Weighted clusters for a compass-type model on the triangle-decorated diamond lattice, K = (−1, −1)

Spins 1/2 with Pauli matrices σ = (X, Y, Z) sit on the infinite diamond lattice with an extra site joined to both ends of every bond. Its 3D cell has six sites (A1, A2, B1 to B4), and A2(1,0,0) is A2 shifted by (1,0,0) cells. Each cell's twelve bonds form two symmetry classes:
class 1, K₁ = −1: x-bonds A1–A2, A1–A2(1,0,0), A1–A2(0,1,0), A1–A2(0,0,−1) (original bonds, making a connected net)
class 2, K₂ = −1: y-bonds A1–B1, A1–B2, A1–B3(0,1,0), A1–B4(0,0,−1); z-bonds A2–B1, A2–B2(−1,0,0), A2–B3, A2–B4 (making a connected net)
H = Σ K σᵞᵢσᵞⱼ counts each bond once. Here γ is the bond's own axis. Bound the ground-state energy per site, e.

Bounds are rounded outwards (lower ones down, upper ones up). Gaps and percentages come from the printed numbers.

Let k₁, k₂ be the means of ⟨σᵞσᵞ⟩ over each class. Then e = −(2/3)k₁ − (4/3)k₂. A symmetry that permutes the bonds' axes permutes X, Y and Z with them, by a rotation that includes time reversal if the permutation is odd. A site's half of its bonds splits by axis into anticommuting sums, with norms (2, 2) at A1 and (0.5, 0.5) at B1. Their squares add, so e ≥ −(1/3)√(2² + 2²) − (2/3)√(0.5² + 0.5²) ≥ −1.4143.

Any state bounds e from above. These repeat a unit along the given cell vectors, perhaps with commuting or disjoint gates on top, so that interval arithmetic can evaluate them on the infinite lattice.
optimized unit | repeated by | e ≤
six unentangled spins | (1,0,0) (0,1,0) (0,0,1) | −1 + 10⁻⁶
six spins with 12 commuting gates exp(−iθSᶻSᶻ), one a bond, in local axes | (1,0,0) (0,1,0) (0,0,1) | −1.0480
one 12-site cluster | (1,0,0) (1,−1,1) (0,1,1) | −1.0480
one 12-site cluster joined by three 4-site gates | (1,0,0) (1,−1,1) (0,1,1) | −1.0699

For Anderson's cluster bound, spread one cell's total couplings, −4 for k₁ and −8 for k₂, over the matching terms in a cluster, to make an operator W. Averaged over its symmetry copies, ⟨W⟩ = 6e in the ground state, so e ≥ λ/6 for its lowest eigenvalue λ. The weights can be tuned, and other terms added with weights that cancel over equivalent places, since neither changes that average. These are six of 34 clusters tried with tuned weights, each the best trade-off of bound and simplicity in its size range, except IV, picked as a weaker contrast:
I, B1 with its two neighbours: B1, A1, A2
II, A1 with five of its eight neighbours: A1, A2, B1, A2(1,0,0), A2(0,1,0), A2(0,0,−1)
III, A1 with seven of its eight neighbours: A1, A2, A2(1,0,0), A2(0,1,0), A2(0,0,−1), B2, B3(0,1,0), B4(0,0,−1)
IV, a class-1 bond with six of its 13 neighbours: A1, A2, B2, B3, B4, B2(−1,0,0), B3(0,1,0), B4(0,0,−1)
V, A1 with six of its eight neighbours and three further sites: A1, A2(1,0,0), A2(0,1,0), A2(0,0,−1), B2, B3(0,1,0), B4(0,0,−1), B1(1,0,0), B1(0,1,0), B1(0,0,−1)
VI, A1 with six of its eight neighbours and six further sites: A1, A2(1,0,0), A2(0,1,0), A2(0,0,−1), B2, B3(0,1,0), B4(0,0,−1), B1(1,0,0), B1(0,1,0), B1(0,0,−1), A1(1,0,0), A1(0,1,0), A1(0,0,−1)

The table has certified lower bounds on e, with the number of free weights in brackets. The gap is from a row's best bound to the best trial state's energy, relative to that energy's magnitude, 1.0699.
cluster | sites | bonds by class | equal weights | tuned weights | added pair terms | added four-site terms | gap | seconds
I | 3 | 1+2 | −1.1548 | none free | none free | not run | 7.9% | <0.1
II | 6 | 4+2 | −1.3616 | −1.1548 (2) | −1.1548 (10) | −1.1548 (28) | 7.9% | 0.3
III | 8 | 4+6 | −1.1842 | −1.1548 (2) | −1.1548 (13) | −1.1548 (139) | 7.9% | 1
IV | 8 | 1+6 | −1.4908 | none free | none free | none free | 39% | 0.1
V | 10 | 3+9 | −1.2202 | −1.1324 (2) | −1.1298 (15) | not run | 5.6% | 0.5
VI | 13 | 6+12 | −1.1292 | −1.1231 (4) | −1.1181 (37) | not run | 4.5% | 29
On VI, tuned weights close 10% of the gap from −1.1292 and added pair terms 8.4%. The 6 sites of II beat the 8 of IV by 0.336.

Number the sites of VI from 1 to 13. Each row's terms share its weight evenly.
for | terms | equal weight | mean in a ground state of that W | tuned weight
k₁ | 1–2, 1–3, 1–4 | −2 | 0.540 | −3.2
k₁ | 2–11, 3–12, 4–13 | −2 | 0.558 | −0.8
k₂ | 1–5, 1–6, 1–7 | −2 | 0.534 | −3.2
k₂ | 2–5, 3–6, 4–7 | −2 | 0.596 | −2.8
k₂ | 2–8, 3–9, 4–10 | −2 | 0.560 | −1.2
k₂ | 8–11, 9–12, 10–13 | −2 | 0.599 | −0.8
Equal weights let k₂ be 0.534 on 1–5 but 0.599 on the equivalent 8–11. Tuning gives these two terms the weights −1.1 and −0.27, and both means become 0.574 in a mixture of the tuned W's lowest states. With these rounded weights, interval Cholesky factorization proves W ≥ −6.7393, so e ≥ −1.1233. The table's −1.1231 comes from a separate certificate, with the weights tuned to seven decimals.

The best lower bound is the table's entry for VI with added pair terms, whose certificate isn't printed. So −1.1181 ≤ e ≤ −1.0699, which is 0.0699 to 0.1181 below the unentangled state's −1.
uncertified mean | optimum of cluster VI | best trial state | difference × coefficient in e
k₁ | 0.5344 | 0.5126 | 0.0145
k₂ | 0.5713 | 0.5461 | 0.0336
The last column adds up to 0.0481, which differs from cluster VI's gap of 0.0482 owing to rounding.

Retuning cluster V, without added terms, at other values of K₂ gives these bounds, beside its uncertified means:
K₂ | e ≥ | k₁ | k₂
−1.75 | −1.7620 | 0.33 | 0.66
−1.5 | −1.5442 | 0.38 | 0.64
−1.25 | −1.3330 | 0.45 | 0.62
−0.75 | −0.9500 | 0.66 | 0.51
−0.5 | −0.7993 | 0.81 | 0.38
0 | −0.6667 | 1.00 | 0.00
Used as a trial state at another K₂, the original ground state has energy e + ((4/3)k₂)(K₂ + 1), which can't be below that row's bound. Since e ≤ −1.0699, K₂ = −0.5 gives k₂ ≥ (−0.7993 + 1.0699)/(2/3) ≥ 0.405 and K₂ = −1.75 gives k₂ ≤ (−1.7620 + 1.0699)/(−1) ≤ 0.693.